Randomly cut springs in a harmonic zincblende lattice: the zero-point energy

Atoms of mass 1 (A) and 3 (B) on the infinite zincblende lattice (the diamond net, with A and B sites alternating) have one displacement x each. An A site (1/2 of all) has 4 neighbours, and a B site has 4 neighbours. A bond costs ½K(x_i − x_j)², with K = 1. Independently, with probability 3/4, each bond is removed.
Bound the quantum ground-state energy per atom, e, with ħ = 1.

Bounds and ranges, including those in percent, are rounded outwards (lower ends down, upper ends up). Gaps and other percentages come from the printed bounds.

Let ξ = 1 or 0 be the factor on a bond's stiffness, so that ξ_k = ⟨ξᵏ⟩ = 1/4 for every k ≥ 1. With D the force-constant matrix in mass-weighted coordinates, e = ½ tr √D per atom. This is 0.760766 to 0.760807 if every ξ = 1, and 0 if every ξ = 0. It is jointly concave in the ξ's and, as a trace norm, jointly convex in their square roots. By Jensen's inequality, the uniform crystal with ξ = 1/4 gives e ≤ 0.381, and that with ξ = 1/16 = ⟨√ξ⟩² gives e ≥ 0.190. The latter is also the energy of two pure domains, up to rounding.

At most μ₀ = 1/2 mode per atom can have ω > 0. The moments μ_k = tr Dᵏ per atom are sums over closed walks on the springs. Staying on one has the weight K(1/m_i + 1/m_j), and stepping to another at the same atom ±K/m. Using one bond j times brings a factor ξ_j:
μ₁ = (8/3)ξ₁ = 2/3
μ₂ = (32/9)ξ₂ + (20/3)ξ₁² = 47/36
μ₃ = (128/27)ξ₃ + (80/3)ξ₁ξ₂ + (112/9)ξ₁³ = 329/108
μ₄ = (512/81)ξ₄ + (1280/27)ξ₁ξ₃ + (268/9)ξ₂² + (296/3)ξ₁²ξ₂ + (328/27)ξ₁⁴ = 20719/2592

Now 2e sums ω over the modes, and μ_k sums ω²ᵏ. By Hölder's inequality, e ≤ ½√(μ₀μ₁) ≤ 0.2887 and e ≥ ½√(μ₁³/μ₂) ≥ 0.2381. Polynomials that are nonnegative for ω ≥ 0 and have no odd power beyond ω, summed over the modes, do better:
(ω − 1)²(ω − 1.5)²(ω² + 5ω + 7.75) = ω⁶ − 8ω⁴ + 36.4375ω² − 46.875ω + 17.4375 ≥ 0, so 93.75e ≤ 17.4375μ₀ + 36.4375μ₁ − 8μ₂ + μ₃, or e ≤ 0.2732.
ω(ω − 1.5)⁴(ω³ + 6ω² + 13.05ω + 10.8) = ω⁸ − 9.45ω⁶ + 35.4375ω⁴ − 79.734375ω² + 54.675ω ≥ 0, so 109.35e ≥ 79.734375μ₁ − 35.4375μ₂ + 9.45μ₃ − μ₄, or e ≥ 0.2531.

Such polynomials with n double roots need the moments up to μ_2n, and the best roots are Gauss nodes. The moments are exact, from an expansion in the fluctuations of ξ with the listed number of terms.
n | μ_2n/μ_(2n−1) | terms | e ≥ | e ≤ | gap/upper bound | seconds from n − 1 to n
2 | 2.62 | 230 | 0.2561 | 0.2723 | 5.9% | 0.003
3 | 3.08 | 1846 | 0.2615 | 0.2690 | 2.8% | 0.008
4 | 3.42 | 14180 | 0.2647 | 0.2682 | 1.3% | 0.04
5 | 3.68 | 107372 | 0.26624 | 0.26789 | 0.62% | 0.3
6 | 3.89 | 804608 | 0.26670 | 0.26768 | 0.37% | 3
In all, 0.26670 ≤ e ≤ 0.26768.

The random mixture lies 40.2% to 40.8% above two pure domains. At other probabilities, with n = 5:
probability | μ₁ | μ₂ | e ≥ | e ≤ | excess over domains
0.1 | 2.4 | 8.6 | 0.71409 | 0.71571 | 4.2% to 4.6%
0.25 | 2 | 77/12 | 0.6374 | 0.6414 | 11.7% to 12.5%
0.5 | 4/3 | 31/9 | 0.4792 | 0.4923 | 25.9% to 29.5%
0.9 | 4/15 | 19/45 | 0.112042 | 0.112144 | 47.2% to 47.5%